A waveguide of width 2 with four bulges

x | 0 | 3 | 9 | 10 | 12 | 13 | 19 | 23 | 24 | 26 | 28
ceiling | 2 | 2 | 0 | 0 | 0 | −2 | −2 | −3 | 0 | −1 | −1
floor | 0 | −1 | −2 | −4 | −3 | −4 | −5 | −4 | −3 | −4 | −3

Two hard walls run straight between these heights, and level beyond them. Bound the eigenvalues λₙ of −∇² below the continuum.

Bounds are rounded outwards (lower ones down, upper ones up), and all levels with the potential V are rounded down. Gaps and percentages come from the printed numbers, and those over 300% keep two significant digits.

The continuum's edge is π²/4 = 2.467401. A cross-section of width w costs at least V = π²/w², so the lowest level of −f″ + Vf is a lower bound. Trial states f(x) times the local transverse ground state instead see W = V + (π²(a² + ab + b²)/3 + (a − b)²/4)/w², where a and b are the floor's and ceiling's slopes. So every level of −f″ + Wf is an upper bound (Born–Huang).

x | w | a, b | Ww²
0 to 3 | 2 to 3 | −1/3, 0 | 28π²/27 + 1/36 = 10.26
3 to 9 | 3 to 2 | −1/6, −1/3 | 115π²/108 + 1/144 = 10.52
9 to 10 | 2 to 4 | −2, 0 | 7π²/3 + 1 = 24.03
10 to 12 | 4 to 3 | 1/2, 0 | 13π²/12 + 1/16 = 10.75
12 to 13 | 3 to 2 | −1, −2 | 10π²/3 + 1/4 = 33.15
13 to 19 | 2 to 3 | −1/6, 0 | 109π²/108 + 1/144 = 9.968
19 to 23 | 3 to 1 | 1/4, −1/4 | 49π²/48 + 1/16 = 10.14
23 to 24 | 1 to 3 | 1, 3 | 16π²/3 + 1 = 53.64
24 to 26 | 3 | −1/2, −1/2 | 5π²/4 = 12.34
26 to 28 | 3 to 2 | 1/2, 0 | 13π²/12 + 1/16 = 10.75

At the energy edge − κ², the solution that decays on the left starts with f′/f = κ. By Sturm, a level lies lower exactly if f has a node or ends with f′/f < −κ. In unit steps, integrate with each step's least V at κ = 1.2, and with its largest W at κ = 0.89. The integration carries unrounded values.

to x | w there | least V | f′/f | largest W | f′/f
1 | 7/3 | 1.813 | 0.933 | 2.566 | 0.935
2 | 8/3 | 1.388 | 0.684 | 1.885 | 0.603
3 | 3 | 1.097 | 0.451 | 1.443 | 0.212
4 | 17/6 | 1.097 | 0.360 | 1.310 | −0.165
5 | 8/3 | 1.229 | 0.411 | 1.479 | −0.456
6 | 5/2 | 1.388 | 0.536 | 1.683 | −0.823
7 | 7/3 | 1.579 | 0.690 | 1.932 | −2.434
8 | 13/6 | 1.813 | 0.850 | 2.240 | node
9 | 2 | 2.102 | 1.011 | 2.629 | –
10 | 4 | 0.617 | 0.245 | 6.007 | –
11 | 7/2 | 0.617 | −0.181 | 0.878 | –
12 | 3 | 0.806 | −0.523 | 1.195 | –
13 | 2 | 1.097 | −0.933 | 8.287 | –
14 | 13/6 | 2.102 | −0.423 | 2.492 | –
15 | 7/3 | 1.813 | 0.312 | 2.123 | –
16 | 5/2 | 1.579 | 0.617 | 1.831 | –
17 | 8/3 | 1.388 | 0.605 | 1.595 | –
18 | 17/6 | 1.229 | 0.507 | 1.402 | –
19 | 3 | 1.097 | 0.384 | 1.242 | –
20 | 5/2 | 1.097 | 0.329 | 1.622 | –
21 | 2 | 1.579 | 0.623 | 2.534 | –
22 | 3/2 | 2.467 | 1.133 | 4.506 | –
23 | 1 | 4.386 | 1.811 | 10.138 | –
24 | 3 | 1.097 | 0.678 | 53.638 | –
25 | 3 | 1.097 | 0.448 | 1.371 | –
26 | 3 | 1.097 | 0.359 | 1.371 | –
27 | 5/2 | 1.097 | 0.316 | 1.721 | –
28 | 2 | 1.579 | 0.618 | 2.689 | –

The first ends above −1.2 with no node, so no level is below 1.027. The second has a node, so λ₁ ≤ 1.676. These and finer steps give these levels, where with V only the first is a bound:

step | levels with V | with W
1 | 1.030, 1.362, 1.378, 1.392, 1.771, 1.884, 2.016, 2.125, 2.351 | 1.663, 1.665, 2.073, 2.218, 2.248, 2.317
1/4 | 1.173, 1.429, 1.469, 1.483, 1.923, 2.007, 2.201, 2.3684, 2.4547 | 1.552, 1.560, 1.786, 1.882, 2.113, 2.161
1/32 | 1.226, 1.452, 1.495, 1.518, 1.962, 2.049, 2.271, 2.4277 | 1.524, 1.533, 1.700, 1.841, 2.079, 2.120

Cutting off a lead 1.5 widths down with a Robin wall of coefficient κ leaves a tail that costs at least its threshold minus κ². So λₙ is at least the smaller of that and the cut region's n-th level, which finite elements bound by Lehmann–Goerisch. The same functions, with tails that decay at the rate κ, give upper bounds. Binding is the edge minus the upper bound.

n | κ | lower | upper | binding/edge | gap/binding
1 | 0.979 | 1.50866 | 1.50869 | 38.9% | 0.0031%
2 | 0.9748 | 1.51693 | 1.51694 | 38.5% | 0.0011%
3 | 0.9685 | 1.52909 | 1.52911 | 38.0% | 0.0021%
4 | 0.8614 | 1.72514 | 1.72516 | 30.1% | 0.0027%
5 | 0.6473 | 2.04825 | 2.04826 | 17.0% | 0.0024%
6 | 0.6037 | 2.10283 | 2.10284 | 14.8% | 0.0027%
7 | 0.06662 | 2.462950 | 2.462958 | 0.18% | 0.18%

Neumann cuts at x = 0 and 28 leave level 8 at or above 2.675, so exactly seven levels lie below the edge. Of the binding energies of the first seven, in steps of 1/32, V gives 129%, 107%, 104%, 128%, 121%, 115% and 4400%, and W gives 98%, 98%, 82%, 84%, 93%, 95% and nothing. The stepped V also has one spurious level.